Casimir bounds for a Heisenberg magnet on a graph of eight sites and ten bonds

Site i has spin sᵢ and spin vector Sᵢ (ħ = 1). Enclose the lowest eigenvalue E₀ of
  (a) H = S₁·S₂ − S₁·S₃ + S₂·S₄ − S₃·S₄ − S₃·S₅ + S₄·S₆ − S₄·S₇ − S₅·S₇ + S₆·S₈ − S₇·S₈, with spin 3/2 on sites 1, 2, 4, 5, 6 and 8; 1/2 on sites 3 and 7
  (b) H = 2S₁·S₂ + 2S₁·S₃ + S₂·S₄ + 2S₃·S₄ + 2S₃·S₅ + 2S₄·S₆ + S₄·S₇ + S₅·S₇ + 2S₆·S₈ + 2S₇·S₈, with all spins 1
  (c) H = 3S₁·S₂ + S₁·S₃ + 3S₂·S₄ + S₃·S₄ + S₃·S₅ + 3S₄·S₆ + S₄·S₇ + S₅·S₇ + 3S₆·S₈ + S₇·S₈, with all spins 3/2
  (d) H = 2S₁·S₂ + S₁·S₃ + S₂·S₄ + 2S₃·S₄ + 3S₃·S₅ + S₄·S₆ + S₄·S₇ + S₅·S₇ + S₆·S₈ + 3S₇·S₈, with all spins 1/2

Bounds are rounded outwards (lower ones down, upper ones up). Percentages come from the rounded numbers as printed.

(a) Giving each term its own lowest eigenvalue, E₀ ≥ −39/2. Larger blocks can do better, and the addition of angular momenta solves some of them.

If the spins of two groups of sites add up to p ≥ q, the scalar product of their spin vectors is at least −q(p + 1). Allowing stars (a site with some of its neighbours), write H as the sum of the left sides in
  −S₁·S₃ ≥ −3/4
  −S₃·S₄ ≥ −3/4
  −S₃·S₅ ≥ −3/4
  −S₄·S₇ ≥ −3/4
  −S₅·S₇ ≥ −3/4
  −S₇·S₈ ≥ −3/4
  S₂·(S₁ + S₄) ≥ −(3/2)·4 = −6
  S₆·(S₄ + S₈) ≥ −6
So E₀ ≥ −33/2 = −16.5. Allowing bipartite blocks (two groups with every bond between them) gains nothing.

For an upper bound, take the state with
  S₁ + S₃ + S₄ + S₇ + S₈ (spin 11/2) and S₂ + S₆ (spin 3) coupled to spin 5/2 up, with scalar product −39/2 and ⟨S₁ᶻ⟩ = ⟨S₄ᶻ⟩ = ⟨S₈ᶻ⟩ = 195/154, ⟨S₂ᶻ⟩ = ⟨S₆ᶻ⟩ = −15/14, ⟨S₃ᶻ⟩ = ⟨S₇ᶻ⟩ = 65/154
  S₅ᶻ = 3/2
In a group of sites at its largest spin p, Sᵢ acts as sᵢ/p times the group's spin, and an inner bond gives sᵢsⱼ. The moments follow from a rule: if spins p and q are coupled to total spin S with Sᶻ = S, the first has the mean z component [S(S+1) + p(p+1) − q(q+1)]/(2S + 2). A bond between separate factors of the state gives ⟨Sᵢᶻ⟩⟨Sⱼᶻ⟩. This gives ⟨H⟩ = −117/44 − 3/4 − 117/44 − 3/4 − (65/154)·(3/2) − 117/44 − 3/4 − (3/2)·(65/154) − 117/44 − 3/4 = −2295/154 ≤ −14.9025.

Hence −16.5 ≤ E₀ ≤ −14.9025, a gap of 11% of the trial energy's depth below the spectrum's mean (at 0). Numerically (uncertified) E₀ ≈ −15.8225, so the upper bound has 58% of the slack.

(b) Term by term, E₀ ≥ −34.

Allowing stars, write H as the sum of the left sides in
  S₁·S₂ ≥ −1·2 = −2
  S₃·S₅ ≥ −2
  S₁·(S₂ + S₃) ≥ −1·3 = −3
  S₃·(S₁ + S₄ + S₅) ≥ −1·4 = −4
  S₄·(S₂ + S₃ + S₆ + S₇) ≥ −1·5 = −5
  S₆·(S₄ + S₈) ≥ −3
  S₇·(S₅ + S₈) ≥ −3
  S₈·(S₆ + S₇) ≥ −3
The shared terms add up: 1 + 1 = 2 for S₁·S₂, S₃·S₅, S₁·S₃, S₃·S₄, S₄·S₆, S₆·S₈, S₇·S₈. So E₀ ≥ −25. Allowing bipartite blocks gains nothing.

For an upper bound, take the state with
  S₂ + S₃ + S₆ + S₇ (spin 4) and S₁ + S₄ + S₅ + S₈ (spin 4) coupled to spin 0, with scalar product −20
This gives ⟨H⟩ = 2·(−5/4) + 2·(−5/4) − 5/4 + 2·(−5/4) + 2·(−5/4) + 2·(−5/4) − 5/4 − 5/4 + 2·(−5/4) + 2·(−5/4) = −85/4 = −21.25.

Hence −25 ≤ E₀ ≤ −21.25, a gap of 18% of the trial energy's depth below the spectrum's mean (at 0). Numerically E₀ ≈ −23.0160, so the lower bound has 53% of the slack.

(c) Term by term, E₀ ≥ −135/2.

Allowing stars, write H as the sum of the left sides in
  S₁·(S₂ + S₃) ≥ −(3/2)·4 = −6
  2S₂·(S₁ + S₄) ≥ −2·(3/2)·4 = −12
  S₄·(S₂ + S₃ + S₆ + S₇) ≥ −(3/2)·7 = −21/2
  S₅·(S₃ + S₇) ≥ −6
  2S₆·(S₄ + S₈) ≥ −12
  S₈·(S₆ + S₇) ≥ −6
Here 1 + 2 = 3 for S₁·S₂, S₄·S₆; 2 + 1 = 3 for S₂·S₄, S₆·S₈. So E₀ ≥ −105/2 = −52.5. Allowing bipartite blocks gains nothing.

For an upper bound, take the state with
  S₂ + S₃ + S₆ + S₇ (spin 6) and S₁ + S₄ + S₅ + S₈ (spin 6) coupled to spin 0, with scalar product −42
This gives ⟨H⟩ = 3·(−21/8) − 21/8 + 3·(−21/8) − 21/8 − 21/8 + 3·(−21/8) − 21/8 − 21/8 + 3·(−21/8) − 21/8 = −189/4 = −47.25.

Hence −52.5 ≤ E₀ ≤ −47.25, a gap of 11% of the trial energy's depth below the spectrum's mean (at 0).

(d) Term by term, E₀ ≥ −12.

Allowing stars, write H as the sum of the left sides in
  2S₁·S₂ ≥ −2·(1/2)·(3/2) = −3/2
  S₃·S₅ ≥ −(1/2)·(3/2) = −3/4
  2S₇·S₈ ≥ −3/2
  S₃·(S₁ + S₄ + S₅) ≥ −(1/2)·(5/2) = −5/4
  S₄·(S₂ + S₃ + S₆ + S₇) ≥ −(1/2)·3 = −3/2
  S₅·(S₃ + S₇) ≥ −(1/2)·2 = −1
  S₈·(S₆ + S₇) ≥ −1
Here 1 + 1 + 1 = 3 for S₃·S₅; 2 + 1 = 3 for S₇·S₈; 1 + 1 = 2 for S₃·S₄. So E₀ ≥ −17/2 = −8.5. Allowing bipartite blocks gains nothing.

For an upper bound, take 4a + 2b + c, where a = (1,2)(3,5)(4,6)(7,8), b = (1,2)(3,4)(5,7)(6,8), c = (1,2)(3,8)(4,5)(6,7) are products of singlets (↑↓ − ↓↑)/√2. Between two of them, Sᵢ·Sⱼ is −3/4 or 3/4 times the overlap if their bonds link i to j in an odd or even number of steps, and otherwise 0. So
  ⟨a|H|a⟩ = (3/4)(−2 − 3 − 1 − 3) = −27/4
  ⟨a|b⟩ = 1/4, ⟨a|H|b⟩ = (3/16)(−2 − 2 − 3 − 1 − 1 − 1 − 1 − 3) = −21/8
  ⟨a|c⟩ = −1/4, ⟨a|H|c⟩ = (−3/16)(−2 + 2 − 3 − 1 + 1 − 1 + 1 − 3) = 9/8
  ⟨b|H|b⟩ = (3/4)(−2 − 2 − 1 − 1) = −9/2
  ⟨b|c⟩ = −1/4, ⟨b|H|c⟩ = (−3/16)(−2 − 2 + 3 − 1 + 1 − 1 − 1 + 3) = 0
  ⟨c|H|c⟩ = (3/4)(−2) = −3/2
and ⟨H⟩ = [16·(−27/4) + 16·(−21/8) + 8·(9/8) + 4·(−9/2) − 3/2]/[16 + 16·(1/4) + 8·(−1/4) + 4 + 4·(−1/4) + 1] = −321/44 ≤ −7.2954.

Hence −8.5 ≤ E₀ ≤ −7.2954, a gap of 17% of the trial energy's depth below the spectrum's mean (at 0). Numerically E₀ ≈ −7.4706, so the lower bound has 85% of the slack.